Choosing moments to bound the energy of a C₂₄H₁₈ hydrocarbon with four hexagons in the extended Hubbard model

The molecule is C₂₄H₁₈, with the SMILES C(=C(c1ccccc1)c1ccccc1)c1ccc2ccccc2c1. Its 24 carbons, numbered in that order, have one π orbital each, and the 27 bonds are 1–2–…–8, 9–10–11–12–13–14, 15–16–…–24, 1–15, 2–9, 3–8, 9–14, 15–24 and 18–23. The Hamiltonian is H = −t Σ hᵢⱼ + U Σ nᵢ↑nᵢ↓ + V Σ (nᵢ − 1)(nⱼ − 1), where hᵢⱼ = Σσ (c†ᵢσ cⱼσ + h.c.) hops along a bond. Here t = 1, U = 8 and V = 1.5 on the bonds, so energies are in units of t.

E₀ is the lowest energy of this finite lattice model with 24 π electrons. Which of nine families of constraints raise a lower bound on it most?

Bounds are rounded outwards (lower ones down, upper ones up). Unless stated otherwise, gaps and percentages come from the printed numbers.

The Hückel levels are ±2.394, ±2.277, ±2, ±1.801, ±1.494, ±1.315, ±1.110, ±1 (three times), ±0.696 and ±0.402, so 24 free electrons close a shell below a gap of 0.804, at a total of −32.98. With the interaction, the best determinant found, which breaks spin symmetry with |n↑ − n↓| up to 0.91, gives E₀ ≤ −8.008, and a matrix-product state of bond dimension 200 gives E₀ ≤ −10.283. Their difference, 2.275, serves as the correlation energy.

A ground state makes the matrix ⟨A†B⟩ positive semidefinite for A, B in any list of operators, and has ⟨A†(Σnᵢ − 24)⟩ = 0, so the least ⟨H⟩ under these conditions is a lower bound. The first list has 1, cᵢσ, nᵢ, nᵢ↑nᵢ↓, cᵢ↑cᵢ↓, the spins Sᵢ and their adjoints. Averaging over spin rotations, particle–hole conjugation and the eight permutations of the atoms that preserve H leaves 617 unknown moments, and the bound is −32.980, which up to rounding is no better than dropping the interaction. No state has the optimal moments found. They make atom 15 empty, single and double with probabilities p₀ = 0.000, p₁ = 1.000 and p₂ = 0.000, for which Cauchy–Schwarz limits √(⟨h₁,₁₅⟩² + ⟨h₁₅,₁₆⟩² + ⟨h₁₅,₂₄⟩²) to √(8p₁)(√p₀ + √p₂) = 0.00, yet they have √(0.910² + 1.074² + 1.288²) = 1.91.

At atom 2 the equations of motion are
  [c₂↑, H] = −c₁↑ − c₃↑ − c₉↑ + 8n₂↓c₂↑ + φc₂↑,
  [n₂↓c₂↑, H] = 8n₂↓c₂↑ + φn₂↓c₂↑ − (n₂↓c₁↑ − S⁻₂c₁↓ + c†₁↓c₂↑c₂↓) − (n₂↓c₃↑ − S⁻₂c₃↓ + c†₃↓c₂↑c₂↓) − (n₂↓c₉↑ − S⁻₂c₉↓ + c†₉↓c₂↑c₂↓),
where φ = 1.5(n₁ − 1) + 1.5(n₃ − 1) + 1.5(n₉ − 1) is the potential of the other atoms.
They suggest some of these nine candidates, each taken together with adjoints, spin-rotated images and i ↔ j:
- Hubbard operators: nᵢ↓cᵢ↑ on the 24 atoms
- singlet pairs: cᵢ↑cⱼ↓ − cᵢ↓cⱼ↑ on the 27 bonds
- triplet pairs: cᵢ↑cⱼ↑ on the 27 bonds
- spin-dressed electrons: Sᶻᵢcⱼ↑ + S⁻ᵢcⱼ↓ on the 27 bonds
- pair-dressed holes: c†ⱼ↓cᵢ↑cᵢ↓ on the 27 bonds
- electron triples: cᵢ↑cᵢ↓cⱼ↑ on the 27 bonds
- spin-dressed Hubbard operators: Sᶻᵢ(nⱼ↓ − ½)cⱼ↑ + S⁻ᵢ(nⱼ↑ − ½)cⱼ↓ on the 27 bonds
- distant pair dressings: c†ₖ↓cᵢ↑cᵢ↓ on the 36 pairs i, k two bonds apart
- three-site density matrices: ρ ⪰ 0 on the 36 connected triples

Each round tries every candidate left. The table gives the share of the remaining gap that it closes, and the best is kept. A row ends when its family is kept, and too large means over 3500 moments. We stop after four rounds. Figures for sets whose bounds aren't printed use unrounded values.

candidate | round 1 | round 2 | round 3 | round 4
Hubbard operators | 73% | 42%
singlet pairs | 48% | 35% | 4% | 0.4%
triplet pairs | 0% | 11% | 0% | 0%
spin-dressed electrons | 0% | 35% | 46%
pair-dressed holes | 42% | 11% | 14% | 8%
electron triples | 0% | 31% | 7% | 1%
spin-dressed Hubbard operators | 0% | 17% | 38% | 40%
distant pair dressings | 0% | 0% | 6% | too large
three-site density matrices | 79%

round | added | moments | largest block | seconds for the kept set | E₀ ≥ | gap/correlation energy
1 | three-site density matrices | 1459 | 17 | 2.2 | −14.989 | 207%
2 | Hubbard operators | 1588 | 32 | 3.0 | −12.991 | 119%
3 | spin-dressed electrons | 2270 | 66 | 3.4 | −11.735 | 64%
4 | spin-dressed Hubbard operators | 3456 | 100 | 8.9 | −11.160 | 39%

The spin-dressed electrons work together with the three-site density matrices: they raise the bound by under 0.001 in round 1, but by 1.652 in round 2. Once the three-site density matrices are in, the gain from Hubbard operators falls from 16.470 to 1.998. Leaving one family out of the final set multiplies its gap by 5.4 (three-site density matrices), 2.4 (Hubbard operators), 1.93 (spin-dressed electrons) and 1.66 (spin-dressed Hubbard operators).

Here are some uncertified moments of the optima found, beside the symmetry-averaged trial state's.

moment | round 1 | round 2 | round 4 | trial state
⟨n₁↑n₁↓⟩ | 0.091 | 0.067 | 0.063 | 0.049
⟨n₂↑n₂↓⟩ | 0.098 | 0.083 | 0.079 | 0.062
⟨n₃↑n₃↓⟩ | 0.094 | 0.087 | 0.079 | 0.066
⟨n₄↑n₄↓⟩ | 0.078 | 0.064 | 0.060 | 0.053
⟨n₅↑n₅↓⟩ | 0.072 | 0.061 | 0.059 | 0.054
⟨n₆↑n₆↓⟩ | 0.075 | 0.061 | 0.058 | 0.053
⟨n₁₅↑n₁₅↓⟩ | 0.091 | 0.080 | 0.075 | 0.066
⟨h₁₂⟩ | 1.070 | 0.866 | 0.893 | 0.863
⟨h₁,₁₅⟩ | 1.031 | 0.793 | 0.680 | 0.520
⟨h₂₃⟩ | 1.068 | 0.785 | 0.609 | 0.476
⟨h₃₄⟩ | 1.029 | 0.874 | 0.781 | 0.720
⟨h₄₅⟩ | 0.950 | 0.855 | 0.819 | 0.768
⟨h₅₆⟩ | 0.975 | 0.866 | 0.793 | 0.751
⟨h₁₅,₁₆⟩ | 1.034 | 0.854 | 0.695 | 0.643
⟨S₁·S₂⟩ | −0.372 | −0.430 | −0.450 | −0.501
⟨S₁·S₁₅⟩ | −0.378 | −0.380 | −0.299 | −0.210
⟨S₂·S₃⟩ | −0.375 | −0.370 | −0.210 | −0.171
⟨S₃·S₄⟩ | −0.385 | −0.400 | −0.364 | −0.363
⟨S₄·S₅⟩ | −0.389 | −0.416 | −0.422 | −0.409
⟨S₅·S₆⟩ | −0.393 | −0.411 | −0.410 | −0.396

With the multipliers checked in interval arithmetic, the families kept give −11.160 ≤ E₀ ≤ −10.283. For other values of V, here is the bracket with the first list and Hubbard operators, and the share of it that one more family closes. Families that would need 1800 moments or more in the original model are left out.

V | 0 | 1 | 2 | 4 | 8
E₀ ≤ | −8.651 | −9.669 | −10.960 | −15.538 | −122.677
E₀ ≥ | −11.427 | −14.438 | −19.143 | −40.166 | −129.573
singlet pairs | 0% | 0% | 0% | 0% | 0%
triplet pairs | 0% | 0% | 0% | 0% | 0%
spin-dressed electrons | 50% | 29% | 12% | 0.3% | 4%
pair-dressed holes | 4% | 3% | 2% | 0.1% | 5%
electron triples | 0% | 5% | 6% | 2% | 5%
spin-dressed Hubbard operators | 46% | 20% | 6% | 0.1% | 4%
three-site density matrices | 28% | 50% | 60% | 49% | 88%